A sum of squares for three coupled anharmonic coordinates

(a) A particle in three dimensions has H = −∇² + V with V = x⁴/2 − x²y²/4 + y⁴/4 + 9y² + 2yz + 9z² (ħ²/2m = 1). E₀ is its lowest energy. Enclose E₀ between a sum of squares and a Gaussian.
(b) As in (a), with V = 2x⁴ − x²y²/4 + y⁴/4 + 9y² + 2yz + 9z².
(c) As in (a), with V = 9x⁴ − x²y²/4 + y⁴/4 + 9y² + 2yz + 9z².

Bounds are rounded outwards (lower ones down, upper ones up). Gaps and percentages come from the rounded numbers as printed.

(a) For any real vector field W, H = ΣAᵢ†Aᵢ + U with Aᵢ = ∂ᵢ + Wᵢ and U = V + div W − |W|². So E₀ ≥ min U.

W = (x, y, z) has div W = 3 and |W|² = x² + y² + z², so
  U = x⁴/2 − x²y²/4 + y⁴/4 − x² + 8y² + 2yz + 8z² + 3
    = (1/2)(x² − y²/4 − 1)² + (7/32)(y² − 4/7)² + 8(y + z/8)² + 63z²/8 + 17/7
and E₀ ≥ 17/7 > 2.428.

W = (4x/5, 14y/5, 14z/5) has div W = 32/5 and |W|² = 16x²/25 + 196y²/25 + 196z²/25, so
  U = x⁴/2 − x²y²/4 + y⁴/4 − 16x²/25 + 29y²/25 + 2yz + 29z²/25 + 32/5
    = (1/2)(x² − y²/4 − 16/25)² + 7y⁴/32 + (y + z)² + 4z²/25 + 3872/625
and E₀ ≥ 3872/625 > 6.195.

W = (17x/20, 119y/40 + 7z/40, 7y/40 + 119z/40) has div W = 34/5 and |W|² = 289x²/400 + 1421y²/160 + 833yz/400 + 1421z²/160, so
  U = x⁴/2 − x²y²/4 + y⁴/4 − 289x²/400 + 19y²/160 − 33yz/400 + 19z²/160 + 34/5
    = (1/2)(x² − y²/4 − 289/400)² + (7/32)(y² − 21/100)² + (3/100)(y − 11z/8)² + 397z²/6400 + 130587/20000
and E₀ ≥ 130587/20000 > 6.529.

Upper bound. Let ψ² be Gaussian with covariance C = [[α, 0, 0], [0, β, κ], [0, κ, δ]] and mean 0, so that its kinetic energy is tr C⁻¹/4. Here ⟨V⟩ = 3α²/2 − αβ/4 + 3β²/4 + 9β + 2κ + 9δ. With α = 1/2, β = 1/6, δ = 1/6 and κ = 0, E₀ ≤ (1/2 + 3/2 + 3/2) + (3/8 − 1/48 + 1/48 + 3/2 + 3/2) = 55/8 = 6.875.

So 6.529 ≤ E₀ ≤ 6.875, a gap of 5.1% of the zero-point energy. Numerically (uncertified) E₀ ≈ 6.8339. On the same scale the lower bounds 2.428, 6.195 and 6.529 miss it by 64%, 9.3% and 4.5%, and the upper by 0.60%.

(b) W = (2x, 2y, 2z) has div W = 6 and |W|² = 4x² + 4y² + 4z², so
  U = 2x⁴ − x²y²/4 + y⁴/4 − 4x² + 5y² + 2yz + 5z² + 6
    = 2(x² − y²/16 − 1)² + (31/128)(y² − 16/31)² + 5(y + z/5)² + 24z²/5 + 122/31
and E₀ ≥ 122/31 > 3.935.

W = (4x/3, 17y/6, 17z/6) has div W = 7 and |W|² = 16x²/9 + 289y²/36 + 289z²/36, so
  U = 2x⁴ − x²y²/4 + y⁴/4 − 16x²/9 + 35y²/36 + 2yz + 35z²/36 + 7
    = 2(x² − y²/12 − 4/9)² + (17/72)(y² − 28/51)² + x²y²/12 + (13/12)(y + 12z/13)² + 23z²/468 + 2999/459
and E₀ ≥ 2999/459 > 6.533.

W = (13x/10, 3y + 7z/40, 7y/40 + 119z/40) has div W = 291/40 and |W|² = 169x²/100 + 14449y²/1600 + 1673yz/800 + 1421z²/160, so
  U = 2x⁴ − x²y²/4 + y⁴/4 − 169x²/100 − 49y²/1600 − 73yz/800 + 19z²/160 + 291/40
    = 2(x² − y²/16 − 169/400)² + (31/128)(y² − 253/775)² + (7/320)(y − 73z/35)² + 1321z²/56000 + 85463/12400
and E₀ ≥ 85463/12400 > 6.892.

Upper bound. Here ⟨V⟩ = 6α² − αβ/4 + 3β²/4 + 9β + 2κ + 9δ. With α = 1/4, β = 1/6, δ = 1/6 and κ = −1/100, E₀ ≤ (1 + 3750/2491 + 3750/2491) + (3/8 − 1/96 + 1/48 + 3/2 − 1/50 + 3/2) < 7.377.

So 6.892 ≤ E₀ ≤ 7.377, a gap of 6.6% of the zero-point energy. Numerically (uncertified) E₀ ≈ 7.3354. On the same scale the lower bounds 3.935, 6.533 and 6.892 miss it by 46%, 11% and 6.0%, and the upper by 0.57%.

(c) W = (11x/4, 11y/4, 11z/4) has div W = 33/4 and |W|² = 121x²/16 + 121y²/16 + 121z²/16, so
  U = 9x⁴ − x²y²/4 + y⁴/4 − 121x²/16 + 23y²/16 + 2yz + 23z²/16 + 33/4
    = 9(x² − y²/24 − 121/288)² + (15/64)(y² + 47/180)² + x²y²/2 + (y + z)² + 7z²/16 + 7177/1080
and E₀ ≥ 7177/1080 > 6.645.

W = (2x, 17y/6, 17z/6) has div W = 23/3 and |W|² = 4x² + 289y²/36 + 289z²/36, so
  U = 9x⁴ − x²y²/4 + y⁴/4 − 4x² + 35y²/36 + 2yz + 35z²/36 + 23/3
    = 9(x² − y²/72 − 2/9)² + (143/576)(y² − 72/143)² + (7/6)(y + 6z/7)² + 29z²/252 + 9214/1287
and E₀ ≥ 9214/1287 > 7.159.

W = (39x/20, 3y + 3z/20, 3y/20 + 59z/20) has div W = 79/10 and |W|² = 1521x²/400 + 3609y²/400 + 357yz/200 + 349z²/40, so
  U = 9x⁴ − x²y²/4 + y⁴/4 − 1521x²/400 − 9y²/400 + 43yz/200 + 11z²/40 + 79/10
    = 9(x² − y²/24 − 169/800)² + (15/64)(y² − 273/500)² + x²y²/2 + (3/40)(y + 43z/30)² + 1451z²/12000 + 742849/100000
and E₀ ≥ 742849/100000 > 7.428.

Upper bound. Here ⟨V⟩ = 27α² − αβ/4 + 3β²/4 + 9β + 2κ + 9δ. With α = 1/6, β = 1/6, δ = 1/6 and κ = 0, E₀ ≤ (3/2 + 3/2 + 3/2) + (3/4 − 1/144 + 1/48 + 3/2 + 3/2) = 595/72 < 8.264.

So 7.428 ≤ E₀ ≤ 8.264, a gap of 10% of the zero-point energy. Numerically (uncertified) E₀ ≈ 8.2098. On the same scale the lower bounds 6.645, 7.159 and 7.428 miss it by 19%, 13% and 9.5%, and the upper by 0.66%.